BeB⁸⁺ at a bond length of 0.4: bounding the mean distance from the nucleus of charge 4 from both sides by a moment bootstrap

An electron moves around two fixed nuclei on the z axis: A, of charge 5, at z = −0.2, and B, of charge 4, at z = 0.2. The boron nucleus is A, not B. The electron's distances are a from A and b from B. E is the ground-state energy. In atomic units, without the constant Coulomb energy between A and B,
  H = −∇²/2 + V, with V = −5/a − 4/b.
Take it as known from a trial state that E ≤ −23.6986. The trial state's other means are not bounds, however. The task is to bound the mean distance from the nucleus of charge 4 in the exact state, without a basis set.

The configurations are |a − b| ≤ 0.4 ≤ a + b. Let c = (a² + b² − 0.16)/(2ab), the cosine of the angle between the directions to A and B. The lowest state is unique and has no nodes, so it is a function of a and b. With Δ = ∇²,
  |∇a|² = 1, |∇b|² = 1, ∇a·∇b = c, Δa = 2/a, Δb = 2/b.
The quantity to bound is the mean of O = b. In the trial state, which comes from a large variational calculation, this mean is about 0.378 (computed).

Let ψ be the lowest state, ⟨X⟩ the mean of X with weight |ψ|², and g = ∇ ln ψ. For any function f, ⟨f(H − E)⟩ = 0, which after integrating by parts reads
  ⟨f|g|²/2 + f(V − E) − Δf/4⟩ = 0.
For any vector field Y, integrating by parts gives
  ⟨Y·g + div Y/2⟩ = 0,
where div(h∇v) = ∇h·∇v + hΔv. Here Y and ∇f must stay bounded near the charges, have no jumps, and grow at most like a power, so that no boundary term is left. The bootstrap keeps a few of these identities, forgets that they come from a wave function, and allows any probability distribution of the configuration and of g that satisfies them. The bound is the most extreme mean of any allowed distribution. An identity that this distribution already satisfies can't improve it alone. One that it violates may not either, if other distributions tie with it. To prove a bound, add the identities with multipliers, so that f and Y become sums. Completing the square in g gives
  ⟨f(V − E) − Δf/4 + div Y/2 − |Y|²/(2f)⟩ ≤ 0, provided that f ≥ 0.
As f ≥ 0, this stays true with E raised to −23.6986. Call the function in these brackets U. Then if O + U ≥ C everywhere, ⟨O⟩ ≥ C, and if O − U ≤ C everywhere, ⟨O⟩ ≤ C. “Proved” means that this was verified rigorously for all configurations by Bernstein subdivision. Proved bounds are rounded outwards. Limits are for ε → 0⁺, and a vanishing probability can still add to a mean that is large there. The distributions are rounded, so they meet even the kept identities only to within about 3% of their terms.

Each round scans a list of 27 simple identities for single additions, taking each f with its matching Y. It also looks for groups, by adding all the identities up to some degree and, if they gain, dropping the least useful in turn. It sets aside additions that gain too little, are numerically doubtful, or would bring more than 6 new identities or 14 in all. Of the rest it keeps the one with the largest estimate of ln(old gap/new gap)/(n + 1), even if another has a better bound. Here n is the number of identities added, and the gap is to the trial state's mean of O. Any other additions shown are picked afterwards, and only if their bounds are worse and don't nearly tie. The tests on the distributions also come afterwards, and play no part in the choice.

First the lower bound. Start with (1), (2) and (3):
  (1) f = 1: ⟨|g|²⟩/2 − 5⟨1/a⟩ − 4⟨1/b⟩ − E = 0.
  (2) Y = ∇a: ⟨∇a·g⟩ + ⟨1/a⟩ = 0.
  (3) Y = ∇b: ⟨∇b·g⟩ + ⟨1/b⟩ = 0.
With f = 0.0008 and Y = 0.004∇a + 0.008∇b, ⟨O⟩ ≥ 0.06 is proved.
The allowed distribution with the smallest ⟨O⟩ is about this one (computed), which no wave function has:
  probability 1 at a = 0.468, b = 0.068 (on the axis, on the side of B), with g = −5∇a − 10∇b
  probability 13ε at a = ε, b = 0.4 + ε (at A), with g = −5∇a − 10∇b

Round 1. Some of the candidate identities, tested on this distribution with E = −23.6986:
  (4) f = ab: ⟨ab|g|²⟩/2 − ⟨a/b⟩/2 − ⟨b/a⟩/2 − 4⟨a⟩ − 5⟨b⟩ − ⟨c⟩/2 − E⟨ab⟩ = 0.
    Here the left side is 3.58 − 3.44 − 2.67 − 1.87 − 0.34 − 0.50 + 0.75 ≈ −4.49.
  (5) Y = ab∇a: ⟨ab∇a·g⟩ + 3⟨b⟩/2 + ⟨ac⟩/2 = 0.
    Here the left side is −0.477 + 0.102 + 0.234 ≈ −0.141.
  (6) Y = ab∇b: ⟨ab∇b·g⟩ + 3⟨a⟩/2 + ⟨bc⟩/2 = 0.
    Here the left side is −0.477 + 0.702 + 0.034 ≈ 0.259.
  (7) f = a: ⟨a|g|²⟩/2 − ⟨1/a⟩/2 − 5 − 4⟨a/b⟩ − E⟨a⟩ = 0.
    Here the left side is 52.7 − 7.6 − 5.0 − 27.5 + 11.1 ≈ 23.7.
  (8) Y = a∇a: ⟨a∇a·g⟩ + 3/2 = 0.
    Here the left side is −7.02 + 1.50 ≈ −5.52.
  (9) Y = a∇b: ⟨a∇b·g⟩ + ⟨a/b⟩ + ⟨c⟩/2 = 0.
    Here the left side is −7.02 + 6.88 + 0.50 ≈ 0.36.
  (10) f = b: ⟨b|g|²⟩/2 − ⟨1/b⟩/2 − 4 − 5⟨b/a⟩ − E⟨b⟩ = 0.
    Here the left side is 7.7 − 7.4 − 4.0 − 26.7 + 1.6 ≈ −28.8.
  (11) Y = b∇a: ⟨b∇a·g⟩ + ⟨b/a⟩ + ⟨c⟩/2 = 0.
    Here the left side is −1.02 + 5.35 + 0.50 ≈ 4.83.
  (12) Y = b∇b: ⟨b∇b·g⟩ + 3/2 = 0.
    Here the left side is −1.02 + 1.50 ≈ 0.48.
Adding identities to those kept so far would give (computed):
  (4), (5) and (6): ⟨O⟩ ≥ 0.13
  (7), (8) and (9): ⟨O⟩ ≥ 0.29
  (10), (11) and (12): ⟨O⟩ ≥ 0.18
Keep (7), (8) and (9). Leaving one of them out would give, for example (computed):
  (7) and (8) alone: ⟨O⟩ ≥ 0.16
  (7) and (9) alone: ⟨O⟩ ≥ 0.25
With f = 0.0587 + 0.02a and Y = (0.34 − 0.4a)∇a + (0.039 + 0.6a)∇b, ⟨O⟩ ≥ 0.283 is proved.
The allowed distribution with the smallest ⟨O⟩ is about this one (computed), which no wave function has:
  probability 0.58 at a = 0.459, b = 0.193 (on the side of B), with g = −2.3∇a − 4.63∇b
  probability 0.22 at a = 0.132, b = 0.532 (on the axis, on the side of A), with g = −4.68∇a − 1.93∇b
  probability 0.2 at a = 0.115, b = 0.285 (between A and B, on the side of A), with g = −4.82∇a − 1.77∇b

Round 2. Some of the candidate identities, tested on this distribution with E = −23.6986:
  (10) as above.
    Here the left side is 4.91 − 2.06 − 4.00 − 8.13 + 6.78 ≈ −2.50.
  (12) as above.
    Here the left side is −1.25 + 1.50 ≈ 0.25.
  (4) as above.
    Here the left side is 1.33 − 0.76 − 0.81 − 1.27 − 1.43 − 0.15 + 1.74 ≈ −1.35.
  (6) as above.
    Here the left side is −0.379 + 0.477 + 0.058 ≈ 0.156.
  (13) f = a²: ⟨a²|g|²⟩/2 − 3/2 − 4⟨a²/b⟩ − 5⟨a⟩ − E⟨a²⟩ = 0.
    Here the left side is 2.37 − 1.50 − 2.60 − 1.59 + 3.05 ≈ −0.27.
  (14) Y = a²∇b: ⟨a²∇b·g⟩ + ⟨a²/b⟩ + ⟨ac⟩ = 0.
    Here the left side is −0.723 + 0.650 + 0.138 ≈ 0.065.
  (11) as above.
    Here the left side is −1.46 + 1.63 + 0.15 ≈ 0.32.
Adding identities to those kept so far would give (computed):
  (4), (6), (10), (12), (13) and (14): ⟨O⟩ ≥ 0.361
  (11): ⟨O⟩ ≥ 0.306
  (12): ⟨O⟩ ≥ 0.297
  (10), (11) and (12): ⟨O⟩ ≥ 0.313
Keep (4), (6), (10), (12), (13) and (14). Leaving one of them out would give, for example (computed):
  (4), (6), (10), (12) and (13) alone: ⟨O⟩ ≥ 0.333
  (4), (6), (10), (12) and (14) alone: ⟨O⟩ ≥ 0.337
With f = 0.08366 + 0.0159a − 0.0473b + 0.09a² − 0.07ab and Y = (0.3177 − 0.13a)∇a + (0.1268 + 0.4a − 0.1b + 0.6a² − 0.68ab)∇b, ⟨O⟩ ≥ 0.3603 is proved.
The allowed distribution with the smallest ⟨O⟩ is about this one (computed), which no wave function has:
  probability 0.513 at a = 0.178, b = 0.376 (on the side of A), with g = −4.4∇a − 2∇b
  probability 0.18 at a = 0.58, b = 0.32 (on the side of B), with g = −2.55∇a − 4.23∇b
  probability 0.17 at a = 0.366, b = 0.104 (on the side of B), with g = −2.88∇a − 3.38∇b
  probability 0.13 at a = 0.38, b = 0.69 (on the side of A), with g = −5.19∇a − 2.28∇b
  probability 0.007 at a = 0.01, b = 0.41 (on the axis, on the side of A), with g = −4.93∇a − 1.4∇b

Round 3. Some of the candidate identities, tested on this distribution with E = −23.6986:
  (15) f = b²: ⟨b²|g|²⟩/2 − 3/2 − 5⟨b²/a⟩ − 4⟨b⟩ − E⟨b²⟩ = 0.
    Here the left side is 2.96 − 1.50 − 3.62 − 1.44 + 3.69 ≈ 0.09.
  (16) Y = b²∇b: ⟨b²∇b·g⟩ + 2⟨b⟩ = 0.
    Here the left side is −0.725 + 0.721 ≈ −0.004.
  (5) as above.
    Here the left side is −0.609 + 0.541 + 0.059 ≈ −0.009.
Adding identities to those kept so far would give (computed):
  (15) and (16): ⟨O⟩ ≥ 0.3646
  (5): no gain (meaning under about 1% of what is left to gain)
Keep (15) and (16). Leaving one of them out would give, for example (computed):
  (15) alone: ⟨O⟩ ≥ 0.3610
  (16) alone: no gain
With f = 0.09302 + 0.019a − 0.0874b + 0.062a² − 0.084ab + 0.045b² and Y = (0.3192 − 0.17a)∇a + (0.1634 + 0.39a − 0.26b + 0.4a² − 0.68ab + 0.2b²)∇b, ⟨O⟩ ≥ 0.3639 is proved.

Now the upper bound. Start with (1), (2) and (3).
No bound is found with these alone, so the search first adds (10) and (11).
With f = 0.0009 + 0.0996b and Y = (0.52b − 0.004)∇a + 0.072∇b, ⟨O⟩ ≤ 0.472 is proved.
The allowed distribution with the largest ⟨O⟩ is about this one (computed), which no wave function has:
  probability 0.914 at a = 0.523, b = 0.123 (on the axis, on the side of B), with g = −4.56∇a − 5.47∇b
  probability 0.086 at a = 0.372, b = 0.028 (between A and B, on the side of B), with g = −2.9∇a − 19.5∇b
  probability 5.7ε at a = ε, b = 0.4 + ε (at A), with g = −5.01∇a − 1.77∇b
  probability 0.35ε at a = 1/ε + 0.4, b = 1/ε (far away, on the axis, on the side of B), with g = −5.22∇a

Round 1. Some of the candidate identities, tested on this distribution with E = −23.6986:
  (12) as above.
    Here the left side is −2.99 + 1.50 ≈ −1.49.
Adding identities to those kept so far would give (computed):
  (12): ⟨O⟩ ≤ 0.408
Keep (12). With f = 0.00089 + 0.079b and Y = (0.42b − 0.0047)∇a + (0.06 − 0.05b)∇b, ⟨O⟩ ≤ 0.409 is proved.
The allowed distribution with the largest ⟨O⟩ is about this one (computed), which no wave function has:
  probability 0.423 at a = 0.565, b = 0.165 (on the axis, on the side of B), with g = −4.64∇a − 3.72∇b
  probability 0.36 at a = 0.41, b = 0.49 (on the side of A), with g = −5.08∇a − 0.9∇b
  probability 0.19 at a = 0.045, b = 0.355 (between A and B, on the side of A), with g = −4.99∇a − 1.5∇b
  probability 0.027 at a = 0.367, b = 0.033 (between A and B, on the side of B), with g = −2.6∇a − 16.7∇b
  probability 0.095ε at a = 1/ε + 0.4, b = 1/ε (far away, on the axis, on the side of B), with g = −5.32∇a + 0.63∇b

Round 2. Some of the candidate identities, tested on this distribution with E = −23.6986:
  (15) as above.
    Here the left side tends to +∞.
  (17) Y = b²∇a: ⟨b²∇a·g⟩ + ⟨b²/a⟩ + ⟨bc⟩ = 0.
    Here the left side tends to −∞.
  (8) as above.
    Here the left side is −3.17 + 1.50 ≈ −1.67.
  (7) as above.
    Here the left side is 12.8 − 3.0 − 5.0 − 8.3 + 11.9 ≈ 8.4.
  (9) as above.
    Here the left side is −3.15 + 2.07 + 0.21 ≈ −0.87.
  (16) as above.
    Here the left side tends to −∞.
Adding identities to those kept so far would give (computed):
  (8): ⟨O⟩ ≤ 0.4028
  (7), (8) and (9): ⟨O⟩ ≤ 0.4008
  (15), (16) and (17): ⟨O⟩ ≤ 0.3950
Keep (15), (16) and (17). Leaving one of them out would give, for example (computed):
  (15) and (17) alone: ⟨O⟩ ≤ 0.4035
  (15) and (16) alone: ⟨O⟩ ≤ 0.3977
With f = 0.00145 + 0.0623b + 0.035b² and Y = (0.0019 + 0.34b + 0.14b²)∇a + (0.044 − 0.03b + 0.08b²)∇b, ⟨O⟩ ≤ 0.3955 is proved.
The allowed distribution with the largest ⟨O⟩ is about this one (computed), which no wave function has:
  probability 0.37 at a = 0.85, b = 0.45 (on the axis, on the side of B), with g = −5.01∇a − 1.3∇b
  probability 0.33 at a = 0.085, b = 0.315 (between A and B, on the side of A), with g = −5.01∇a − 1.73∇b
  probability 0.19 at a = 0.2, b = 0.6 (on the axis, on the side of A), with g = −4.98∇a − 1.1∇b
  probability 0.1 at a = 0.494, b = 0.094 (on the axis, on the side of B), with g = −4.61∇a − 5.5∇b
  probability 0.01 at a = 0.35, b = 0.05 (between A and B, on the side of B), with g = −4.14∇a − 9.18∇b

Round 3. Some of the candidate identities, tested on this distribution with E = −23.6986:
  (13) as above.
    Here the left side is 6.74 − 1.50 − 3.59 − 2.17 + 7.18 ≈ 6.66.
  (18) Y = a²∇a: ⟨a²∇a·g⟩ + 2⟨a⟩ = 0.
    Here the left side is −1.98 + 0.87 ≈ −1.11.
  (14) as above.
    Here the left side is −1.98 + 0.90 + 0.37 ≈ −0.71.
  (6) as above.
    Here the left side is −1.05 + 0.65 + 0.09 ≈ −0.31.
  (8) as above.
    Here the left side is −2.79 + 1.50 ≈ −1.29.
Adding identities to those kept so far would give (computed):
  (13), (14) and (18): ⟨O⟩ ≤ 0.3915
  (6): ⟨O⟩ ≤ 0.3933
  (14): ⟨O⟩ ≤ 0.3937
  (8): ⟨O⟩ ≤ 0.3909
Keep (8). With f = 0.0061 + 0.0598b + 0.066b² and Y = (0.015 − 0.01a + 0.33b + 0.35b²)∇a + (0.0583 − 0.01b + 0.1b²)∇b, ⟨O⟩ ≤ 0.3914 is proved.
The allowed distribution with the largest ⟨O⟩ is about this one (computed), which no wave function has:
  probability 0.729 at a = 0.266, b = 0.361 (on the side of A), with g = −4.88∇a − 1.87∇b
  probability 0.15 at a = 0.32, b = 0.72 (on the axis, on the side of A), with g = −5.17∇a − 1.2∇b
  probability 0.053 at a = 0.52, b = 0.13 (on the side of B), with g = −3.91∇a − 3.92∇b
  probability 0.042 at a = 0.35, b = 0.05 (between A and B, on the side of B), with g = −3.12∇a − 6.27∇b
  probability 0.026 at a = 0.015, b = 0.385 (between A and B, on the side of A), with g = −4.98∇a − 1.78∇b

Round 4. Some of the candidate identities, tested on this distribution with E = −23.6986:
  (4) as above.
    Here the left side is 1.90 − 0.56 − 1.01 − 1.14 − 1.95 − 0.14 + 2.58 ≈ −0.32.
  (6) as above.
    Here the left side is −0.453 + 0.427 + 0.079 ≈ 0.053.
  (7) as above.
    Here the left side is 4.90 − 2.58 − 5.00 − 4.44 + 6.74 ≈ −0.38.
  (9) as above.
    Here the left side is −1.13 + 1.11 + 0.14 ≈ 0.12.
  (5) as above.
    Here the left side is −0.615 + 0.585 + 0.050 ≈ 0.020.
Adding identities to those kept so far would give (computed):
  (7) and (9): ⟨O⟩ ≤ 0.3885
  (9): ⟨O⟩ ≤ 0.3904
  (4), (5) and (6): ⟨O⟩ ≤ 0.3859
Keep (4), (5) and (6). Leaving one of them out would give, for example (computed):
  (4) and (6) alone: ⟨O⟩ ≤ 0.3905
  (4) and (5) alone: ⟨O⟩ ≤ 0.3892
With f = 0.01916 + 0.089b − 0.077ab + 0.092b² and Y = (0.04817 − 0.017a + 0.51b − 0.46ab + 0.5b²)∇a + (0.10798 + 0.006b − 0.08ab + 0.12b²)∇b, ⟨O⟩ ≤ 0.3863 is proved.

Together, 0.3639 ≤ ⟨O⟩ ≤ 0.3863.